Raising a lower bound with cutting planes, one fixed square at a time: the π electrons of vinyl fluoride with its H4–C1–C2–F dihedral at 180°

Vinyl fluoride (C₂H₃F, SMILES C=CF, with its heavy atoms numbered from the left), with its H4–C1–C2–F dihedral at 180°. Bond lengths in Å: C1–C2 1.31. We keep 4 electrons in 3 atom-centred combinations of RHF/6-31G orbitals, and freeze the other 20. They are 1 = p(C1), 2 = p(C2), 3 = p(F).

Let a_p and b_p remove an up and a down electron from orbital p, and E_pq = a_p†a_q + b_p†b_q. Then H = Σ h_pq E_pq + ½ Σ (pq|rs) (E_pq E_rs − δ_qr E_ps) is defined by these rounded integrals, with h_pq = h_qp and (pq|rs) = (qp|rs) = (rs|pq). Any others are set to zero. That can drop small repulsion integrals, apart from their mean field, which we add to h. With that and the rounding, this H is only a model of the active space. Energies are in millihartree.
h11 = −1151, h22 = −1429, h33 = −2078, h12 = −136, h13 = 5, h23 = −106
(11|11) = 608, (11|22) = 333, (11|33) = 215, (22|22) = 634, (22|33) = 346, (33|33) = 921
(12|12) = 6, (23|23) = 3
(11|12) = −11, (11|13) = 5, (11|23) = −3, (22|12) = −12, (22|23) = −3, (33|12) = −6, (33|13) = 5, (33|23) = −12

E₀ is the lowest energy of this finite-basis H for 4 electrons with total spin 0. ⟨H⟩ is linear in the moments γ_pq = ⟨E_pq⟩ and Γ(pq|rs) = ⟨E_pq E_rs⟩ − δ_qr γ_ps, the spin-free one- and two-electron reduced density matrices (RDMs). As H is real, we can take the state to be real, with γ_pq = γ_qp and Γ(pq|rs) = Γ(rs|pq) = Γ(qp|sr). Minimizing ⟨H⟩ over all values of the moments that meet a chosen set of necessary conditions is a semidefinite program, and gives a lower bound (the variational 2-RDM method, or bootstrap).

Our operators are the excitations E_pq, the triplet excitations M_pq = √6 b_p†a_q, the singlet pairs S_pq = b_q a_p + b_p a_q, the triplet pairs T_pq = √6 a_q a_p, the hole pairs S† and T†, and c_p = √2 a_p and c†. The square roots only clear fractions. Averaging a state over all directions of its spin leaves γ and Γ unchanged, so we always do so, for trial states too. Then γ and Γ determine the averages of our operators' products. Normal ordering gives
⟨E_pq†E_rs⟩ = δ_pr γ_qs + Γ(qp|rs)
⟨M_pq†M_rs⟩ = 3δ_pr γ_qs − Γ(qp|rs) − 2Γ(qs|rp)
⟨S_pq†S_rs⟩ = Γ(pr|qs) + Γ(ps|qr)
⟨T_pq†T_rs⟩ = Γ(pr|qs) − Γ(ps|qr)
⟨c_p†c_q⟩ = γ_pq
For holes, replace γ_pq by 2δ_pq − γ_pq, and add 2δ_pq w_rs + 2δ_rs w_pq − δ_ps w_rq − δ_rq w_ps to each Γ(pq|rs), where w = δ − γ.

The N-representability conditions that we impose are:
- Sum rules, two for the number of electrons and one for the total spin: R = Σ γ_pp − 4, R_pq = Σ_r Γ(pq|rr) − 3γ_pq and V_pq = Σ_r Γ(pr|rq) are zero.
- Box bounds: 0 ≤ γ_pp ≤ 2, 0 ≤ Γ(pp|qq) ≤ 4, and any other γ is within ±1 and Γ within ±2.
- ⟨A†A⟩ ≥ 0 for each single operator A above.
- The square O†O has ⟨O†O⟩ ≥ 0 for every real combination O of the operators in a chosen basis, so that their moment matrix ⟨A†B⟩ is positive semidefinite. It has a block for each type of operator, and the constant 1 counts as type E. Complete blocks give the P (S, T), Q (S†, T†) and G (E, M) conditions. With only two holes, Q alone would already be exact.

This H is small enough to diagonalize, so we do that first. To make a trial state, we take the main kets of the exact lowest state, and optimize and round their amplitudes. This trial state, which we don't normalize, gives an upper bound. In its kets, pq creates the singlet pair a_p†b_q† + a_q†b_p†, and pp creates a_p†b_p†.
ψ = 200|12 33⟩ + 135|11 33⟩ + 125|22 33⟩ − 45|13 22⟩ + 33|11 23⟩ + 4|11 22⟩
Its energy is U ≈ −4594.549, and its correlation energy, counted from the determinant of its most occupied natural orbitals, is 30. The orbitals hold 1.04, 1.01 and 1.95 electrons. By the gap we mean U minus the lower bound, and by a gain or loss a rise or fall of the lower bound. We also solve with complete blocks beforehand, and use that bound and E₀ to judge our progress and decide when to stop.

We start with an empty basis. The bound is then −5003.

Instead of enlarging the basis, we now add cutting planes: single conditions ⟨O†O⟩ ≥ 0, in which O has up to 3 terms with fixed coefficients. The problem is then a linear program. The most violated cut on a few operators is the lowest eigenvector of their moment matrix at the minimizer. We also try 1 − θ times that matrix plus θ times the trial state's, which favours an O that nearly annihilates ψ. The eigenvectors are scaled and rounded to integers.

If the square averages to −v at the minimizer and to s in ψ, then moving the minimizer a fraction v/(v + s) of the way to ψ satisfies the cut. So its gain has the ceiling gap × v/(v + s). At each step we search all the operators, in the basis or not, for small sets that give a violated cut, and shortlist up to ten by cheap estimates that use ψ. We make their cuts for θ = 0, 0.5, 0.8 and 0.95, and discard any that the minimizer satisfies. We try the rest by solving again, and keep the best. Those that we show or work through are picked afterwards: the winner, and a random sample that favours cuts from the same set. Choices are made before rounding, and ties or very near ties are broken arbitrarily. Gains, losses and computed bounds follow from the rounded gaps, so a very small gain or loss shows as zero. Moments, matrix entries, weights and other diagnostics are each rounded from unrounded values, so they can disagree in the last digits, or show as zero when small. Numbers are computed in floating point unless they are called proved. Proved bounds are rounded outwards, and the windows between them come from the printed numbers, as do percentages. By the minimizer we mean the optimal moments, taken near their analytic centre if they aren't unique.

The dual solution is a certificate: it writes ⟨H⟩ as the bound plus nonnegative terms, such as weighted squares. A term's slack is its value in ψ, so the slacks add up to the gap and show where the bound, or ψ, falls short. In a tight certificate, an operator's square can therefore have a large weight only if the operator nearly annihilates ψ. A certificate's split into squares isn't unique, so squares that we quote in different places can come from different splits.

Step 1. The gap is 408. We try 19 cuts, and show 5.
The minimizer has γ23 = 1 (0.23 in ψ; coefficient −212 in ⟨H⟩, counting every term with this moment). For A = c3† and B = c2†,
⟨A†A⟩ = 2 − γ33 = 0
⟨A†B⟩ = −γ23 = −1, ⟨B†B⟩ = 2 − γ22 = 1
In ψ, these entries are 0.052; −0.226, 0.99.
θ | O | ⟨O†O⟩ | in ψ | ceiling | gain
0 | 2A + B | −3.0 | 0.29 | 372 | 172
0.8 | 3A + B | −5.0 | 0.10 | 400 | 191
0.95 | 4A + B | −7.0 | 0.01 | 407 | 201
0.8 | 3 E32 − 1 | −5.0 | 0.27 | 387 | 165
0.8 | 3 M12 + 2 M22 | −60 | 0.3 | 406 | 3
We keep the square of 4 c3† + c2†. To see why c3† and c2† go together, note that c3†|13 22⟩ = c2†|12 33⟩. These kets have amplitudes −45 and 200 in ψ, so they cancel in c3† + 0.23 c2†. Its square averages to 0.00029 in ψ, against 0.052 for c3† alone.

Step 2. The gap is 207.2. We try 16 cuts, and show 4.
Terms with most slack, taking at most one from each block: the square of S11† with weight 73 has 38; 308(1 − γ12) has 34; 18(2 − Γ(23|33)) has 32.
The minimizer has Γ(23|33) = 2 (0.22 in ψ; coefficient −24 in ⟨H⟩). For A = S23† and B = S33†,
⟨A†A⟩ = 2 − γ22 − γ33 + Γ(22|33) + Γ(23|32) = 0
⟨A†B⟩ = −2γ23 + 2Γ(23|33) = 3.75, ⟨B†B⟩ = 4 − 4γ33 + 2Γ(33|33) = 0
In ψ, these entries are 0.04; −0.004, 0.00.
θ | O | ⟨O†O⟩ | in ψ | ceiling | gain
0 | A − B | −7.5 | 0.05 | 206 | 33.7
0.5 | 3 E32 − E33 | −8.8 | 1.8 | 172 | 26.2
0.5 | M32 + M33 | −11 | 0.3 | 202 | 26.7
0.95 | 2 S12 − 2 S22 − S11 | −40 | 0.2 | 206 | 22.0
We keep the square of S23† − S33†. Since S33† puts an electron into the nearly full p(F), it nearly annihilates ψ, and its square averages to only 0.0005 there.

Step 3. The gap is 173.5. We try 12 cuts, and show 4.
The minimizer has Γ(12|12) = −2 (0.28 in ψ; coefficient 6 in ⟨H⟩). For A = S11† and B = S22†,
⟨A†A⟩ = 4 − 4γ11 + 2Γ(11|11) = 0
⟨A†B⟩ = 2Γ(12|12) = −4, ⟨B†B⟩ = 4 − 4γ22 + 2Γ(22|22) = 0
In ψ, these entries are 0.52; 0.56, 0.61.
θ | O | ⟨O†O⟩ | in ψ | ceiling | gain
0 | A + B | −8.0 | 2.3 | 135 | 12.0
0.8 | 3 E32 − E12 | −10 | 0.4 | 167 | 12.0
0.8 | M12 − M21 | −12 | 3.5 | 134 | 12.0
0.8 | S11 − S12 + S22 | −14 | 0.2 | 171 | 20.3
We keep the square of S11 − S12 + S22. The operator S12 − S11 takes an electron from the antibonding combination of p(C2) and p(C1), φ2 − φ1 (where φ_p is orbital p), which holds only 0.14 electrons. So its square averages to only 0.17 in ψ, against 1.4 for S12 alone.

Step 4. The gap is 153.2. We try 19 cuts, and show 6.
Terms with most slack: the square of S11† with weight 76 has 40; 308(1 − γ12) has 34; the square of S22† with weight 47 has 29.
The minimizer has γ22 = 1.47 (1.01 in ψ) and γ12 = 1 (0.89 in ψ; coefficient −272 in ⟨H⟩). For A = c2† and B = c1†,
⟨A†A⟩ = 2 − γ22 = 0.53
⟨A†B⟩ = −γ12 = −1, ⟨B†B⟩ = 2 − γ11 = 1
In ψ, these entries are 0.988; −0.891, 0.96.
θ | O | ⟨O†O⟩ | in ψ | ceiling | gain
0 | 3A + 2B | −3.2 | 2.0 | 94 | 0.6
0.5 | B + A | −0.47 | 0.17 | 113 | 0.7
0.5 | 2 E32 − E12 | −4.6 | 0.64 | 134 | 12.0
0.5 | 3 E32 + 2 E23 − E33 | −31 | 5.0 | 132 | 5.2
0.5 | M12 + M21 + M22 | −22 | 2.3 | 139 | 3.7
0.8 | T13 − T23 | −1.4 | 0.50 | 113 | 0.7
We keep the square of 2 E32 − E12. Since E32 puts an electron into the nearly full p(F), it nearly annihilates ψ, and its square averages to only 0.070 there.

Step 5. The gap is 141.2. We try 15 cuts, and show 7.
The minimizer has Γ(23|23) = −2 (0.01 in ψ; coefficient 3 in ⟨H⟩) and Γ(23|33) = 1 (0.22 in ψ; coefficient −24 in ⟨H⟩). For A = E23, B = E32 and C = E33,
⟨A†A⟩ = γ33 + Γ(23|32) = 0.53
⟨A†B⟩ = Γ(23|23) = −2, ⟨B†B⟩ = γ22 + Γ(23|32) = 0.47
⟨A†C⟩ = Γ(23|33) = 1, ⟨B†C⟩ = γ23 + Γ(23|33) = 2, ⟨C†C⟩ = γ33 + Γ(33|33) = 2.60
In ψ, these entries are 1.006; 0.01, 0.07; 0.224, 0.45, 3.84.
θ | O | ⟨O†O⟩ | in ψ | ceiling | gain
0 | 2A + 2B − C | −21 | 5.5 | 112 | 8.1
0.5 | 3B + 2A − C | −31 | 5.0 | 122 | 7.8
0.8 | 4B + 2A − C | −40 | 4.6 | 127 | 7.5
0.95 | 6B + A − C | −30 | 1.6 | 134 | 7.6
0.5 | M12 + M21 + M22 | −22 | 2.3 | 128 | 3.7
0.95 | T13 − T23 | −1.4 | 0.50 | 104 | 5.4
0.5 | 2 c1 − 2 c2 + c3 | −4.4 | 1.3 | 109 | 10.0
We keep the square of 2 c1 − 2 c2 + c3. The operator c2 − c1 takes an electron from the antibonding combination of p(C2) and p(C1), φ2 − φ1, which holds only 0.14 electrons. So its square averages to only 0.27 in ψ, against 1.0 for c2 alone.

Step 6. The gap is 131.2. We try 12 cuts, and show 5.
The minimizer has Γ(12|12) = 1.5 (0.28 in ψ; coefficient 6 in ⟨H⟩). For A = S11† and B = S22†,
⟨A†A⟩ = 4 − 4γ11 + 2Γ(11|11) = 0
⟨A†B⟩ = 2Γ(12|12) = 3, ⟨B†B⟩ = 4 − 4γ22 + 2Γ(22|22) = 0
In ψ, these entries are 0.52; 0.56, 0.61.
θ | O | ⟨O†O⟩ | in ψ | ceiling | gain
0 | A − B | −6.0 | <0.01 | 131 | 20.0
0.5 | M12 + M21 | −9.0 | 0.16 | 129 | 4.7
0.8 | 2 M12 + M21 + M22 | −45 | 0.6 | 129 | 5.2
0 | M23 − M32 | −9.0 | 3.1 | 98 | 4.5
0.5 | S22† + S33† | −8.0 | 0.64 | 121 | 6.0
We keep the square of S11† − S22†. Note that S11†|22 33⟩ = S22†|11 33⟩. These kets have amplitudes 125 and 135 in ψ, so they cancel in S11† − 0.93 S22†. Its square averages to less than 0.0001 in ψ, against 0.52 for S11† alone.

Step 7. The gap is 111.2. We try 16 cuts, and show 7.
The minimizer has Γ(11|23) = 1.53 (0.30 in ψ; coefficient −6 in ⟨H⟩) and Γ(12|31) = −1.47 (−0.38 in ψ; coefficient 0 in ⟨H⟩). For A = T12, B = T13 and C = T23,
⟨A†A⟩ = Γ(11|22) − Γ(12|21) = 1.40
⟨A†B⟩ = Γ(11|23) − Γ(12|31) = 3, ⟨B†B⟩ = Γ(11|33) − Γ(13|31) = 1.60
⟨A†C⟩ = Γ(12|23) − Γ(13|22) = −0.15, ⟨B†C⟩ = Γ(12|33) − Γ(13|32) = 2.85, ⟨C†C⟩ = Γ(22|33) − Γ(23|32) = 3
In ψ, these entries are 0.156; 0.68, 2.963; 0.62, 2.67, 2.88.
θ | O | ⟨O†O⟩ | in ψ | ceiling | gain
0 | 2A − 2B + C | −21 | 1.7 | 103 | 22.7
0.8 | 3A − 3B + 2C | −51 | 2.8 | 105 | 22.0
0.95 | 4A − 2B + C | −29 | 0.6 | 109 | 21.9
0.8 | 3 E32 − 1 | −0.80 | 0.27 | 83 | 8.2
0.5 | M12 + M22 | −9.0 | 0.29 | 108 | 3.0
0 | M13 + M23 | −3.1 | 0.49 | 96 | 58.4
0.8 | 5 c3† + 2 c2† | −6.2 | 0.73 | 99 | 27.4
We keep the square of M13 + M23. The operator M23 + M13 puts an electron into the bonding combination of p(C2) and p(C1), φ2 + φ1, which already holds 1.92 electrons. So its square averages to only 0.49 in ψ, against 2.9 for M23 alone.

Step 8. The gap is 52.8. We try 14 cuts, and show 6.
The minimizer has Γ(11|12) = −1.5 (0.47 in ψ; coefficient −22 in ⟨H⟩). For A = S11† and B = S12†,
⟨A†A⟩ = 4 − 4γ11 + 2Γ(11|11) = 0
⟨A†B⟩ = −2γ12 + 2Γ(11|12) = −4.5, ⟨B†B⟩ = 2 − γ11 − γ22 + Γ(11|22) + Γ(12|21) = 2
In ψ, these entries are 0.52; −0.83, 1.33.
θ | O | ⟨O†O⟩ | in ψ | ceiling | gain
0 | A + B | −7.0 | 0.19 | 51 | 3.5
0.8 | 3A + 2B | −46 | <0.1 | 53 | 3.8
0 | E23 + E32 | −3.0 | 1.1 | 39 | 4.5
0 | M23 − M32 | −9.0 | 3.1 | 39 | 4.5
0 | 2 S22 + S33 | −12 | 6.5 | 34 | 4.5
0 | S22† + S33† | −8.0 | 0.64 | 49 | 6.0
We keep the square of S22† + S33†.

Step 9. The gap is 46.8. We try 18 cuts, and show 6.
Terms with most slack: the square of M13 + M23 with weight 26 has 13; the square of S11† with weight 15 has 8; the square of S11 − S12 + S22 with weight 41 has 7.
The minimizer has Γ(13|22) = −2 (−0.30 in ψ; coefficient 0 in ⟨H⟩). For A = M12 and B = M32,
⟨A†A⟩ = 3γ22 − 2Γ(11|22) − Γ(12|21) = 0
⟨A†B⟩ = −Γ(12|23) − 2Γ(13|22) = 3.5, ⟨B†B⟩ = 3γ22 − 2Γ(22|33) − Γ(23|32) = 0
In ψ, these entries are 0.88; 0.29, 0.102.
θ | O | ⟨O†O⟩ | in ψ | ceiling | gain
0 | A − B | −7.0 | 0.40 | 44 | 5.8
0.8 | 3B − 2A | −42 | 1.0 | 46 | 5.8
0.95 | 2B − A | −14 | 0.1 | 46 | 5.8
0.95 | 3 M12 − 2 M11 | −69 | 1.3 | 46 | 3.8
0.5 | S12 − S22 | −6.0 | 0.28 | 45 | 3.0
0.8 | 3 S11† + 2 S12† | −46 | <0.1 | 47 | 3.8
We keep the square of M12 − M32.

Step 10. The gap is 41.0. We try 14 cuts, and show 4.
The minimizer has Γ(11|12) = −1.5 (0.47 in ψ; coefficient −22 in ⟨H⟩). For A = M11 and B = M12,
⟨A†A⟩ = 3γ11 − 3Γ(11|11) = 3
⟨A†B⟩ = 3γ12 − 3Γ(11|12) = 6.75, ⟨B†B⟩ = 3γ22 − 2Γ(11|22) − Γ(12|21) = 0
In ψ, these entries are 2.10; 1.25, 0.88.
θ | O | ⟨O†O⟩ | in ψ | ceiling | gain
0 | A − B | −10 | 0.5 | 39 | 3.5
0.8 | 3B − 2A | −69 | 1.3 | 40 | 3.9
0.95 | 3 E22 − 2 E21 − E11 | −27 | 1.4 | 39 | 3.4
0.95 | 3 S22 − 2 S12 | −40 | 0.9 | 40 | 3.4
We keep the square of 3 M12 − 2 M11. Note that M12|22 33⟩ = M11|12 33⟩. These kets have amplitudes 125 and 200 in ψ, so they cancel in M12 − 0.62 M11. Its square averages to 0.14 in ψ, against 0.88 for M12 alone.

Step 11. The gap is 37.1. We try 17 cuts, and show 5.
The minimizer has Γ(12|22) = 0.08 (0.44 in ψ; coefficient −24 in ⟨H⟩) and Γ(11|22) = 1 (0.77 in ψ). For A = M21 and B = M22,
⟨A†A⟩ = 3γ11 − 2Γ(11|22) − Γ(12|21) = 0
⟨A†B⟩ = 3γ12 − 3Γ(12|22) = 2, ⟨B†B⟩ = 3γ22 − 3Γ(22|22) = 3
In ψ, these entries are 0.965; 1.349, 2.053.
θ | O | ⟨O†O⟩ | in ψ | ceiling | gain
0 | 2A − B | −5.0 | 0.52 | 34 | 4.0
0.8 | 3A − 2B | −12 | 0.7 | 35 | 3.4
0.8 | 5 E32 − E12 | −3.0 | 0.22 | 35 | 2.6
0.95 | 3 M21 − 2 M22 − M33 | −7.5 | 0.20 | 36 | 2.8
0.5 | 3 S22† + 2 S12† + S11† | −11 | 0.6 | 35 | 5.6
We keep the square of 3 S22† + 2 S12† + S11†. The operator S12† + S22† puts an electron into the bonding combination of p(C1) and p(C2), φ1 + φ2, which already holds 1.92 electrons. So its square averages to only 0.14 in ψ, against 1.3 for S12† alone.

Steps 12 to 21, showing only what we keep:
step | gap | θ | O | ⟨O†O⟩ | in ψ | ceiling | gain
12 | 31.5 | 0.95 | 6 M31 + M22 | −5.2 | 0.08 | 31 | 4.2
13 | 27.30 | 0.5 | 7 T12 − 3 T13 + 2 T23 | −7.4 | 2.6 | 20.2 | 1.25
14 | 26.05 | 0.95 | 8 S11† − 7 S22† | −8.2 | 0.10 | 25.7 | 1.43
15 | 24.62 | 0 | 3 M12 + 2 M22 | −5.5 | 0.27 | 23.5 | 3.01
16 | 21.61 | 0.95 | 3 S22† + 2 S12† | −1.2 | <0.01 | 21.6 | 6.52
17 | 15.09 | 0.8 | 7 T12 − 3 T13 + T23 | −10 | 1.3 | 13.4 | 5.01
18 | 10.08 | 0.5 | 8 S23† − S12† | −0.47 | 0.14 | 7.8 | 0.84
19 | 9.24 | 0.8 | 7 S33† + S22† | −4.7 | 0.88 | 7.8 | 0.50
20 | 8.74 | 0.5 | 13 T12 − 4 T13 + T23 | −1.7 | 0.86 | 5.8 | 0.37
21 | 8.37 | 0 | 3 M32 − 2 M12 | −0.52 | 1.0 | 2.86 | 1.00

With 21 cuts, the bound is −4601.92 and the gap is 7.37. We stop here to keep the program small. These are the cuts' weights in the final certificate, and what each is now worth:
step | gain when added | weight now | loss if removed now
1 | 201 | 0.65 | 0.06
2 | 33.7 | 4.5 | 31.2
3 | 20.3 | 3.7 | 19.73
4 | 12.0 | 0 | 0.00
5 | 10.0 | 0 | 0.00
6 | 20.0 | 0 | 0.00
7 | 58.4 | 0 | 0.00
8 | 6.0 | 0 | 0.00
9 | 5.8 | 2.3 | 0.07
10 | 3.9 | 0 | 0.00
11 | 5.6 | 0.62 | 0.79
12 | 4.2 | 2.6 | 1.13
13 | 1.25 | 0 | 0.00
14 | 1.43 | 0.074 | 0.31
15 | 3.01 | 7.8 | 13.10
16 | 6.52 | 11 | 12.54
17 | 5.01 | 0.20 | 1.86
18 | 0.84 | 0 | 0.00
19 | 0.50 | 0.11 | 0.49
20 | 0.37 | 0.70 | 1.13
21 | 1.00 | 1.9 | 1.00
Putting the cuts' terms into the basis instead (25 more operators), so that the solver can choose the coefficients, leaves a gap of 0.002.

Completing every block, which gives all of P, Q and G, would leave a gap of 0.002. Adding the T1 and T2 conditions as well, ⟨O†O + OO†⟩ ≥ 0 for every cubic O, would leave 0.002.

For a proof in whole numbers, we take the conditions that we chose, and leave out operators or split blocks wherever that loses little. We then search for whole numbers near their sum-of-squares certificate for 400⟨H⟩, by lattice reduction and simulated annealing, having found nothing good enough for 2⟨H⟩, 4⟨H⟩, 10⟨H⟩, 20⟨H⟩, 40⟨H⟩ or 100⟨H⟩.

Single squares, with |O|² = O†O: 3092|3 M12 + 2 M22|² + 945|3 M32 − 2 M12|² + 1056|6 M31 + M22|² + 1512|S11 − S12 + S22|² + 45277|S33†|² + 1800|S23† − S33†|² + 256|3 S22† + 2 S12† + S11†|² + 30|8 S11† − 7 S22†|² + 4434|3 S22† + 2 S12†|² + 43|7 S33† + S22†|² + 116|7 T12 − 3 T13 + T23|² + 271|13 T12 − 4 T13 + T23|²
Sum rules: −354873 R + 64037 R11 − 1936 R12 − 1334 R13 + 60626 R22 + 30656 R23 + 92597 R33 + 50162 V11 − 2864 V12 + 5334 V13 + 15057 V22 − 33056 V23 − 6765 V33
Subtract the averages of all these from 400⟨H⟩. For example, these coefficients of 400⟨H⟩ split as follows:
γ12: −108800 = −114608 (single squares) + 5808 (sum rules)
γ23: −84800 = 7200 (single squares) − 91968 (sum rules) − 32 (remainder)
Γ(11|12): −8800 = −4000 (single squares) − 4800 (sum rules)
Γ(12|21): 2400 = −62819 (single squares) + 65219 (sum rules)
Γ(12|22): −9600 = −4800 (single squares) − 4800 (sum rules)
Γ(12|33): −4800 = −2864 (single squares) − 1936 (sum rules)
Γ(23|32): 1200 = −7092 (single squares) + 8292 (sum rules)
Γ(23|33): −9600 = −7200 (single squares) − 2400 (sum rules)
The remainder is −1840944 − 2γ13 − 8γ22 − 32γ23 + 25Γ(11|11) − 2Γ(11|22) + 18Γ(11|33) − 4Γ(13|22) − Γ(13|31) + 919Γ(22|22) − 4Γ(23|23), which by the box bounds is at least −1841020.
So E₀ ≥ −1841020/400. The computed bound was −4601.92, so this shorter proof gives up 0.63.

With the trial state, we have proved −4602.55 ≤ E₀ ≤ −4594.54, a window of 8.01, or 27% of ψ's correlation energy. Our earlier diagonalization gave E₀ ≈ −4594.55, so the lower bound is off by 8.00 and the upper by 0.01.